Magnetization steps of spins 1/2 on an 18-site fragment of the honeycomb lattice

All 18 sites have spin s = 1/2. H = Σ J Sᵢ·Sⱼ over 19 bonds:
J = 1 on 1–2, 1–3, 2–4, 3–7, 4–8, 5–6, 6–9, 7–8, 7–10, 9–10, 9–12, 10–13, 11–12, 13–14, 13–15, 14–16, 15–17, 16–18, 17–18
Bound the lowest energy E(S) of each total spin. With M the total Sᶻ, which M are provably the ground state's in H − hM?

Bounds on E(S) are rounded outwards (lower ones down, upper ones up), and the largest ε is rounded up. Gaps, steps and percentages come from the printed numbers.

The polarized state has E(9) = 19×0.25 = 4.75. A magnon Σ uᵢS⁻ᵢ lowers this by ε if εuᵢ = Σⱼ J sⱼ(uᵢ − uⱼ). Here Σⱼ J sⱼ is 1 on {1,2,3,4,6,8,12,14…18}, 0.5 on {5,11} and 1.5 on {7,9,10,13}. The largest ε is just under 2.5646. Magnons are bosons whose hard cores and SᶻSᶻ repulsion (J > 0) only raise the energy, so E(9 − k) ≥ 4.75 − 2.5646k, and ε is the saturation field.

For S = 4, split H − 2M into solvable pieces, whose minima add up to a lower bound. S(A) sums the spins on the sites A, and a ⊗ b → c gives the sizes of two spins and of their sum. M′ is a piece's own M:
  S₁·S₂ − M′ is least at 1/2 ⊗ 1/2 → 0: −3/4 − 1×0 = −3/4; likewise S₂·S₄, S₁₆·S₁₈ and S₁₇·S₁₈
  S₁·S₃ − M′ is least at 1/2 ⊗ 1/2 → 0: −3/4 − 1×0 = −3/4; likewise S₄·S₈, S₁₄·S₁₆ and S₁₅·S₁₇
  (2/3) S₃·S₇ − (2/3)M′ is least at 1/2 ⊗ 1/2 → 0: (2/3)×(−3/4) − (2/3)×0 = −1/2; likewise S₇·S₈, S₁₃·S₁₄ and S₁₃·S₁₅
  S₅·S₆ − M′ is least at 1/2 ⊗ 1/2 → 0: −3/4 − 1×0 = −3/4; likewise S₁₁·S₁₂
  (2/3) S₆·S₉ − (2/3)M′ is least at 1/2 ⊗ 1/2 → 0: (2/3)×(−3/4) − (2/3)×0 = −1/2; likewise S₉·S₁₂
  (2/9) S₇·S(3,10) − (1/3)M′ is least at 1/2 ⊗ 1 → 1/2: (2/9)×(−1) − (1/3)×(1/2) = −7/18; likewise S₇·S(8,10), S₁₃·S(10,14) and S₁₃·S(10,15)
  (1/9) S₇·S(3,8,10) is least at 1/2 ⊗ 3/2 → 1: (1/9)×(−5/4) = −5/36; likewise S₁₃·S(10,14,15)
  (2/9) S₉·S(6,10) − (1/3)M′ is least at 1/2 ⊗ 1 → 1/2: (2/9)×(−1) − (1/3)×(1/2) = −7/18; likewise S₉·S(10,12)
  (1/9) S₉·S(6,10,12) is least at 1/2 ⊗ 3/2 → 1: (1/9)×(−5/4) = −5/36
  (4/9) S₁₀·S(7,9,13) is least at 1/2 ⊗ 3/2 → 1: (4/9)×(−5/4) = −5/9
Bonds in several pieces get their full J: 2/3 + 2/9 + 1/9 = 1 on 3–7, 6–9; 4/9 + 2×2/9 + 1/9 = 1 on 7–10, 9–10 (and bonds equivalent by symmetry). The pieces' fields total 2×1 = 2 on 1, 2, 4, 16, 17, 18; 1 + 2/3 + 1/3 = 2 on 3, 6, 8, 12, 14, 15; 1 on 5, 11; 2×2/3 + 2×1/3 = 2 on 7, 9, 13; 6×1/3 = 2 on 10. The field missing on single spins costs at most 2×1×(1/2) = 1. The sum is −4×3/4 − 4×3/4 − 4×1/2 − 2×3/4 − 2×1/2 − 4×7/18 − 2×5/36 − 2×7/18 − 5/36 − 5/9 − 1 = −533/36, so at M = S, E(S) ≥ −533/36 + 2S.

A moment bound minimizes ⟨H⟩ requiring only ⟨O†O⟩ ≥ 0 for spin polynomials O of a given degree (at degree 3, scalars and vectors on connected sites), and that S² acts as S(S+1) in the moments used. From degree 2 it also uses two facts about a sector's lowest state: ⟨[H, Sᵢ·Sⱼ×Sₖ]⟩ = 0, and ⟨[O, [H, O]]⟩ ≥ 0 for O = Σ c Sᵢ·Sⱼ. At S = 4 the sizes are 44 (<0.1 s), 1429 (4 s) and 1800 (6 s) moments. Certified bounds on E(S), with the pieces retuned for each S:
S | multiplets | magnons ≥ | pieces ≥ | degree 1 ≥ | degree 2 ≥ | degree 3 ≥ | trial ≤
8 | 17 | 2.185 | 2.050 | −6.594 | 2.185 | 2.185 | 2.186
7 | 135 | −0.380 | −0.450 | −8.370 | −0.004 | 0.071 | 0.103
6 | 663 | −2.944 | −2.806 | −9.902 | −2.035 | −1.929 | −1.873
5 | 2244 | −5.509 | −4.806 | −11.198 | −3.861 | −3.724 | −3.611
4 | 5508 | −8.073 | −6.806 | −12.261 | −5.380 | −5.308 | −5.261
3 | 9996 | −10.638 | −8.375 | −13.095 | −6.538 | −6.436 | −6.322
2 | 13,260 | −13.203 | −9.050 | −13.699 | −7.476 | −7.384 | −7.282
1 | 11,934 | −15.767 | −9.250 | −14.077 | −8.083 | −8.032 | −7.982
0 | 4862 | −18.332 | −9.250 | −14.251 | −8.335 | −8.329 | −8.326

Relative to the spectrum's width, about 4.75 + 8.326 = 13.076, the worst gaps to the trial energies are 77% for magnons (at S = 0), 16% for pieces (at S = 3), 67% for degree 1 (at S = 8), 1.9% for degree 2 (at S = 5) and 0.87% for degree 3 (at S = 3).

M = S is lowest wherever its trial energy − hS is below the lower bound − hS′ of every other spin S′. That proves these steps below saturation:
  M = 0 between h = 0 and −8.032 + 8.326 = 0.294
  M = 1 between h = −7.982 + 8.329 = 0.347 and −7.384 + 7.982 = 0.598
  M = 2 between h = −7.282 + 8.032 = 0.75 and −6.436 + 7.282 = 0.846
  M = 4 between h = −5.261 + 6.436 = 1.175 and −3.724 + 5.261 = 1.537
  M = 6 between h = −1.873 + 3.724 = 1.851 and 0.071 + 1.873 = 1.944
  M = 7 between h = 0.103 + 1.929 = 2.032 and 2.185 − 0.103 = 2.082
  M = 8 between h = 2.186 − 0.071 = 2.115 and 4.75 − 2.186 = 2.564
The widest of these, at 8/9 of the full M, spans 18% of the saturation field. The table leaves M = 3 and 5 undecided. The graph is bipartite, so Lieb–Mattis gives S = 0 at h = 0 without any numerics.